A Lovász matrix for seven Pauli strings on five qubits

Each site has a spin ½ with Pauli matrices X, Y, Z, and a string is a product of these. Enclose the lowest eigenvalue E₀ of
  (a) H = Z₁X₂ + 2Z₁Y₄ − Z₁Z₅ + 2Z₂Y₃ − 2Z₃X₅ − Y₄X₅ − 2X₁X₂Z₃
  (b) H = −Z₁X₂ − Z₁Y₄ − Z₁Z₅ − Z₂Y₃ − Z₃X₅ + Y₄X₅ + X₁X₂Z₃

Bounds are rounded outwards (lower ones down, upper ones up). Percentages come from the rounded numbers as printed.

(a) These terms anticommute:
  Z₁X₂ with Z₂Y₃, X₁X₂Z₃
  Z₁Y₄ with X₁X₂Z₃
  Z₁Z₅ with Z₃X₅, Y₄X₅, X₁X₂Z₃
  Z₂Y₃ with Z₃X₅
On any set of mutually anticommuting strings P, Σ⟨P⟩² ≤ 1, because the operator Σ⟨P⟩P has the mean Σ⟨P⟩² and squares to that same number. These inequalities can be added with weights. The weighted sets
  1 × {Z₁X₂, X₁X₂Z₃}
  2 × {Z₁X₂, Z₂Y₃}
  6 × {Z₁Y₄, X₁X₂Z₃}
  5 × {Z₂Y₃, Z₃X₅}
  1 × {Z₁Z₅, Z₃X₅}
  3 × {Z₁Z₅, Y₄X₅}
add up to 3⟨Z₁X₂⟩² + 6⟨Z₁Y₄⟩² + 4⟨Z₁Z₅⟩² + 7⟨Z₂Y₃⟩² + 6⟨Z₃X₅⟩² + 3⟨Y₄X₅⟩² + 7⟨X₁X₂Z₃⟩² ≤ 18. By Cauchy–Schwarz, with each squared coupling divided by its coefficient in that sum,
  ⟨H⟩² ≤ 18·(1/3 + 4/6 + 1/4 + 4/7 + 4/6 + 1/3 + 4/7) = 855/14,
so E₀ ≥ −7.8149.

The strings Z₁X₂, Z₂Y₃, Z₃X₅, Z₁Z₅, X₁X₂Z₃ form an odd cycle in which only neighbours anticommute, so such sets need not be optimal. Write H = Σ hₖPₖ, in the order of H's terms. For a real symmetric N ⪰ 0, the operator Σ NₖₗPₖPₗ is a sum of squares, and the entries of anticommuting pairs drop out of it. With Nₖₗ = −hₖhₗ for commuting pairs, take N =
  [5, −2, 1, 2, 2, 1, 0]
  [−2, 8, 2, −4, 4, 2, −6]
  [1, 2, 3, 2, 0, 3, −1]
  [2, −4, 2, 6, −4, 2, 4]
  [2, 4, 0, −4, 8, −2, −4]
  [1, 2, 3, 2, −2, 5, −2]
  [0, −6, −1, 4, −4, −2, 6]
It is positive semidefinite, since
  xᵀNx = (1/3)(x₁ + 2x₂ + 3x₃ + 2x₄ + 3x₆ − x₇)² + (1/2)(−2x₅ + 2x₆ − x₇)² + (4/15)(−2x₁ + 5x₂ − 4x₄ + 3x₅ − 4x₇)² + (2/5)(−2x₁ + x₄ − 2x₅ + x₇)² + (1/2)(−2x₁ − 2x₅ + x₇)².
All cross terms cancel in H² + Σ NₖₗPₖPₗ = 19 + 41. So H² ≤ 60 and E₀ ≥ −2√15 ≥ −7.7460.

For an upper bound, take these blocks side by side (unnormalized, with Z = 1 on ↑):
  3|↑↑⟩ − 3i|↑↓⟩ + |↓↑⟩ − i|↓↓⟩ on sites 1 and 4, with ⟨X₁⟩ = 3/5, ⟨Z₁⟩ = 4/5, ⟨Y₄⟩ = −1, ⟨Z₁Y₄⟩ = −4/5
  i|↑↑⟩ + 3|↑↓⟩ + i|↓↑⟩ − 3|↓↓⟩ on sites 2 and 3, with ⟨X₂⟩ = ⟨Z₃⟩ = −4/5, ⟨X₂Z₃⟩ = 1, ⟨Z₂Y₃⟩ = −3/5
  4|↑⟩ − 3|↓⟩ on site 5, with ⟨X₅⟩ = −24/25, ⟨Z₅⟩ = 7/25
A term's mean is the product of its parts' means in the blocks. This gives ⟨H⟩ = (4/5)·(−4/5) + 2·(−4/5) − (4/5)·(7/25) + 2·(−3/5) − 2·(−4/5)·(−24/25) − (−1)·(−24/25) − 2·(3/5) = −7.36.

Hence −7.7460 ≤ E₀ ≤ −7.36, a gap of 5.2% of the trial energy's depth below the spectrum's mean (at 0). Numerically (uncertified) E₀ ≈ −7.4232, so the lower bound has 84% of the slack.

(b) The weighted sets
  1 × {Z₁X₂, X₁X₂Z₃}
  2 × {Z₁X₂, Z₂Y₃}
  3 × {Z₁Y₄, X₁X₂Z₃}
  2 × {Z₂Y₃, Z₃X₅}
  1 × {Z₁Z₅, Z₃X₅}
  3 × {Z₁Z₅, Y₄X₅}
add up to 3⟨Z₁X₂⟩² + 3⟨Z₁Y₄⟩² + 4⟨Z₁Z₅⟩² + 4⟨Z₂Y₃⟩² + 3⟨Z₃X₅⟩² + 3⟨Y₄X₅⟩² + 4⟨X₁X₂Z₃⟩² ≤ 12. By Cauchy–Schwarz,
  ⟨H⟩² ≤ 12·(1/3 + 1/3 + 1/4 + 1/4 + 1/3 + 1/3 + 1/4) = 25,
so E₀ ≥ −5.

With Nₖₗ = −3hₖhₗ for commuting pairs, take N =
  [9, −3, −3, 3, −3, 3, −1]
  [−3, 10, −3, −3, −3, 3, −5]
  [−3, −3, 5, −3, 1, −4, 1]
  [3, −3, −3, 6, 3, 3, 3]
  [−3, −3, 1, 3, 8, 3, 3]
  [3, 3, −4, 3, 3, 10, −3]
  [−1, −5, 1, 3, 3, −3, 5]
It is positive semidefinite, since
  xᵀNx = (3/2)(x₁ − x₂ − x₃ + 2x₄ + x₅ + x₆ + x₇)² + (1/14)(−3x₁ − 9x₂ + 7x₃ + 5x₅ − 5x₆ + 5x₇)² + (1/84)(−10x₁ − 2x₂ − 2x₅ − 19x₆ + 12x₇)² + (1/96)(−22x₁ + 16x₂ + 10x₅ + 5x₆)² + (1/160)(10x₁ − 22x₅ − 11x₆)² + (1/15)(3x₅ + 4x₆)² + (1/3)x₆².
All cross terms cancel in 3H² + Σ NₖₗPₖPₗ = 3·7 + 53. So H² ≤ 74/3 and E₀ ≥ −4.9666.

For an upper bound, take these blocks side by side:
  5|↑↑⟩ + 5i|↑↓⟩ + |↓↑⟩ + i|↓↓⟩ on sites 1 and 4, with ⟨X₁⟩ = 5/13, ⟨Z₁⟩ = ⟨Z₁Y₄⟩ = 12/13, ⟨Y₄⟩ = 1
  −i|↑↑⟩ + 4|↑↓⟩ + i|↓↑⟩ + 4|↓↓⟩ on sites 2 and 3, with ⟨X₂⟩ = 15/17, ⟨Z₃⟩ = −15/17, ⟨X₂Z₃⟩ = −1, ⟨Z₂Y₃⟩ = 8/17
  3|↑⟩ − 2|↓⟩ on site 5, with ⟨X₅⟩ = −12/13, ⟨Z₅⟩ = 5/13
This gives ⟨H⟩ = −(12/13)·(15/17) − 12/13 − (12/13)·(5/13) − 8/17 − (−15/17)·(−12/13) − 12/13 + (5/13)·(−1) ≤ −4.6853.

Hence −4.9666 ≤ E₀ ≤ −4.6853, a gap of 6.0% of the trial energy's depth below the spectrum's mean (at 0). Numerically E₀ ≈ −4.7229, so the lower bound has 87% of the slack.